A lower bound worked in full for H₂CNCH₂ with C1–N at 2.2 Å, (3e, 3o)

The model geometry is planar C2v, with these bond lengths in Å: each C–N 1.32; C1–H1, C2–H4 1.09; C1–H2, C2–H3 1.10. Angles: C2–N–C1 120°, H1–C1–N 119°, H2–C1–N 123°. Dihedral: C2–N–C1–H1 180°. From there C1–N is set to 2.2 Å, the pieces moving rigidly. H is the Coulomb Hamiltonian of 3 electrons in the 3 natural orbitals of a ²A″ CASSCF/def2-SVP solution, with 10 inner orbitals (9 a′, 1 a″) kept full.

Orbitals (Cs labels; main atomic weights):
1 (a′): σ(C1–N); N 2p 51%, C1 2p 35%
2 (a″): C1 2pπ
3 (a′): σ*(C1–N); N 2p 43%, C1 2p 37%

With E_pq = Σ_σ a†_pσ a_qσ, and leaving out the constant energy of the nuclei and inner orbitals, H = Σ h_pq E_pq + ½ Σ (pq|rs)(E_pq E_rs − δ_qr E_ps). The integrals below, rounded to whole millihartrees (mEh), define this finite model, whose lower bounds say nothing about the continuum. Those not related to them by permutation symmetry are zero.
h₁₁ = −1212, h₂₂ = −1091, h₃₃ = −1042, h₁₃ = −107
(11|11) = 471, (22|22) = 555, (33|33) = 510, (11|22) = 364, (11|33) = 481, (22|33) = 393
(12|12) = 23, (13|13) = 184, (23|23) = 27
(11|13) = −16, (12|23) = 24, (13|22) = 141, (13|33) = −9

Enclose its lowest doublet energy E by a trial state and a certificate short enough to check.

Energy bounds are rounded outwards (lower ones down, upper ones up), and floors on eigenvalues and the certificate's constant are rounded down. Gaps come from the printed energies.

The determinant Φ with occupations |210⟩ has E₀ = 2h₁₁ + h₂₂ + (11|11) + 2(11|22) − (12|12) = −2339. These orthogonal functions have its spin:
E₃₁²Φ/2, with coupling to Φ (13|13) = 184, lies −2h₁₁ + 2h₃₃ − (11|11) + (33|33) − 2(11|22) + 2(22|33) + (12|12) − (23|23) = 433 above it
E₃₂E₂₁Φ, with squared norm 2 and coupling to Φ h₁₃ + (11|13) + (12|23) + (13|22) = 42
On Φ and these, H − E₀ has the lower triangle [0; 184, 433; 42, −23, 311]. The coefficients 1, −0.37, −0.11 give E ≤ −2339 − 84.2314/1.1611 ≤ −2411.54. Full CI, which is numerically exact, gives E ≤ −2416.142, so the correlation energy E₀ − E is 77.142 mEh.

On 3 electrons, H is a sum over pairs of K = (h + h′)/2 + v, where h and h′ act on the pair's two electrons and v is their repulsion. A doublet has on average 1.5 singlet and 1.5 triplet pairs. Each costs at least K's lowest eigenvalue for its spin (the D condition). The normalized pair 11 has 2×(−1212)/2 + 471 = −741.0, and 12 has (−1212 − 1091)/2 + 364 ± 23. Here are K's blocks, as rounded lower triangles, each with a floor on its eigenvalues that was proved by exact elimination.
Singlet 11, 13, 22, 33: [−741.0; −98.3, −462.0; 23.0, 33.9, −536.0; 184.0, −88.4, 27.0, −532.0] ≥ −853.2
Singlet 12, 23: [−764.5; 111.5, −646.5] ≥ −831.7
Triplet 12, 23: [−810.5; −63.5, −700.5] ≥ −839.6
Triplet 13: −830.0
So E ≥ −1.5×853.2 − 1.5×839.6 = −2539.2, a gap of 160% of the correlation energy.

Holes give the Q condition. The full shell has the Fock elements F₁₁ = −1212 + 471 + 2×364 − 23 + 2×481 − 184 = 742, F₂₂ = −1091 + 555 + 2×364 − 23 + 2×393 − 27 = 928, F₃₃ = −1042 + 510 + 2×481 − 184 + 2×393 − 27 = 1005 and F₁₃ = 126, and the energy tr(h + F) = −670. Its 3 holes have −F for h and the same repulsion, and form 1.5 singlet and 1.5 triplet pairs.
Singlet 11, 13, 22, 33: [−271.0; −111.7, −208.5; 23.0, 33.9, −373.0; 184.0, −101.8, 27.0, −495.0] ≥ −603.1
Singlet 12, 23: [−448.0; 102.0, −546.5] ≥ −610.6
Triplet 12, 23: [−494.0; −54.0, −600.5] ≥ −623.1
Triplet 13: −576.5
So E ≥ −670 − 1.5×610.6 − 1.5×623.1 ≥ −2520.6, a gap of 135%.

Subtracting squares first does better. Let γ_pq = ⟨E_pq⟩ and Γ_pq,rs = Σ_στ ⟨a†_pσ a†_qτ a_sτ a_rσ⟩ = Γ_qp,sr = Γ_rs,pq in a real state, so that ⟨H⟩ = Σ h_pq γ_pq + ½ Σ (pr|qs) Γ_pq,rs. ‖B‖² is ⟨B†B⟩ summed over any spin components, P†_pq = a†_p↑a†_q↓ + a†_q↑a†_p↓ (one term if p = q), and σ_pq = a†_p σ a_q with Pauli's matrices.
s₁ = ‖P†₁₁ − 0.79P†₁₃ + 0.4P†₃₃‖² = 2.4082 − 1.6241γ₁₁ − 0.7841γ₃₃ + 2.212γ₁₃ + 0.5Γ₁₁,₁₁ + 0.6241Γ₁₃,₁₃ + 0.6241Γ₁₃,₃₁ + 0.08Γ₃₃,₃₃ − 1.58Γ₁₁,₁₃ + 0.4Γ₁₁,₃₃ − 0.632Γ₁₃,₃₃
s₂ = ‖σ₁₃ − 0.37σ₃₁ − 0.16σ₂₂‖² = 0.4107γ₁₁ + 0.0768γ₂₂ + 3γ₃₃ − 2.2738Γ₁₃,₁₃ − 1.1369Γ₁₃,₃₁ − 0.0768Γ₂₂,₂₂ + 2.22Γ₁₁,₃₃ + 0.4032Γ₁₂,₂₃ + 0.2016Γ₁₂,₃₂
s₃ = ‖E₂₃ + 0.86E₁₂ + 0.46E₂₁ + 0.35E₃₂‖² = 0.2116γ₁₁ + 0.8621γ₂₂ + γ₃₃ + 0.92γ₁₃ + 0.9512Γ₁₂,₂₁ + 1.1225Γ₂₃,₃₂ + 0.7912Γ₁₁,₂₂ + 1.522Γ₁₂,₂₃ + 2.042Γ₁₃,₂₂ + 0.7Γ₂₂,₃₃

In ⟨H⟩ − 140.1s₁ − 36.1s₂ − 19.5s₃, these coefficients change:
constant: −2.4082×140.1 ≥ −337.39
γ₁₁: −1212 + 1.6241×140.1 − 0.4107×36.1 − 0.2116×19.5 ≈ −1003.42
γ₂₂: −1091 − 0.0768×36.1 − 0.8621×19.5 ≈ −1110.58
γ₃₃: −1042 + 0.7841×140.1 − 3×36.1 − 19.5 ≈ −1059.95
γ₁₃: −214 − 2.212×140.1 − 0.92×19.5 ≈ −541.84
Γ₁₁,₁₁: 235.5 − 0.5×140.1 = 165.45
Γ₁₂,₂₁: 23 − 0.9512×19.5 ≈ 4.45
Γ₁₃,₁₃: 481 − 0.6241×140.1 + 2.2738×36.1 ≈ 475.65
Γ₁₃,₃₁: 184 − 0.6241×140.1 + 1.1369×36.1 ≈ 137.61
Γ₂₂,₂₂: 277.5 + 0.0768×36.1 ≈ 280.27
Γ₂₃,₃₂: 27 − 1.1225×19.5 ≈ 5.11
Γ₃₃,₃₃: 255 − 0.08×140.1 ≈ 243.79
Γ₁₁,₁₃: −32 + 1.58×140.1 ≈ 189.36
Γ₁₁,₂₂: 23 − 0.7912×19.5 ≈ 7.57
Γ₁₁,₃₃: 184 − 0.4×140.1 − 2.22×36.1 ≈ 47.82
Γ₁₂,₂₃: 48 − 0.4032×36.1 − 1.522×19.5 ≈ 3.77
Γ₁₂,₃₂: 282 − 0.2016×36.1 ≈ 274.72
Γ₁₃,₂₂: 48 − 2.042×19.5 ≈ 8.18
Γ₁₃,₃₃: −18 + 0.632×140.1 ≈ 70.54
Γ₂₂,₃₃: 27 − 0.7×19.5 = 13.35
Sharing each, unrounded, among its equal moments gives new integrals, and a new K.
Singlet 11, 13, 22, 33: [−672.52; −57.67, −418.43; 7.57, 5.78, −550.04; 47.82, −141.69, 13.35, −572.36] ≥ −691.73
Singlet 12, 23: [−688.55; 3.78, −687.15] ≥ −691.70
Triplet 12, 23: [−697.45; −0.02, −697.38] ≥ −697.46
Triplet 13: at least −693.64
So E ≥ −337.39 − 1.5×691.73 − 1.5×697.46 ≥ −2421.18, a gap of 6.5%, and with the short trial state −2421.18 ≤ E ≤ −2411.54.

What each square buys, with the weights optimized afresh each time:
square | E ≥ with those up to it | E ≥ with all but it
s₁ | −2458.8 | −2531.3
s₂ | −2426.8 | −2450.8
s₃ | −2421.2 | −2426.8

A semidefinite program over all squares of aa, a†a† and a†a (DQG) certifies −2420.51 (a gap of 5.7%, in 0.01 s). Adding T1 and T2′, the sums of two squares of cubic operators whose three-electron terms cancel, gives −2416.143 (exact but for rounding).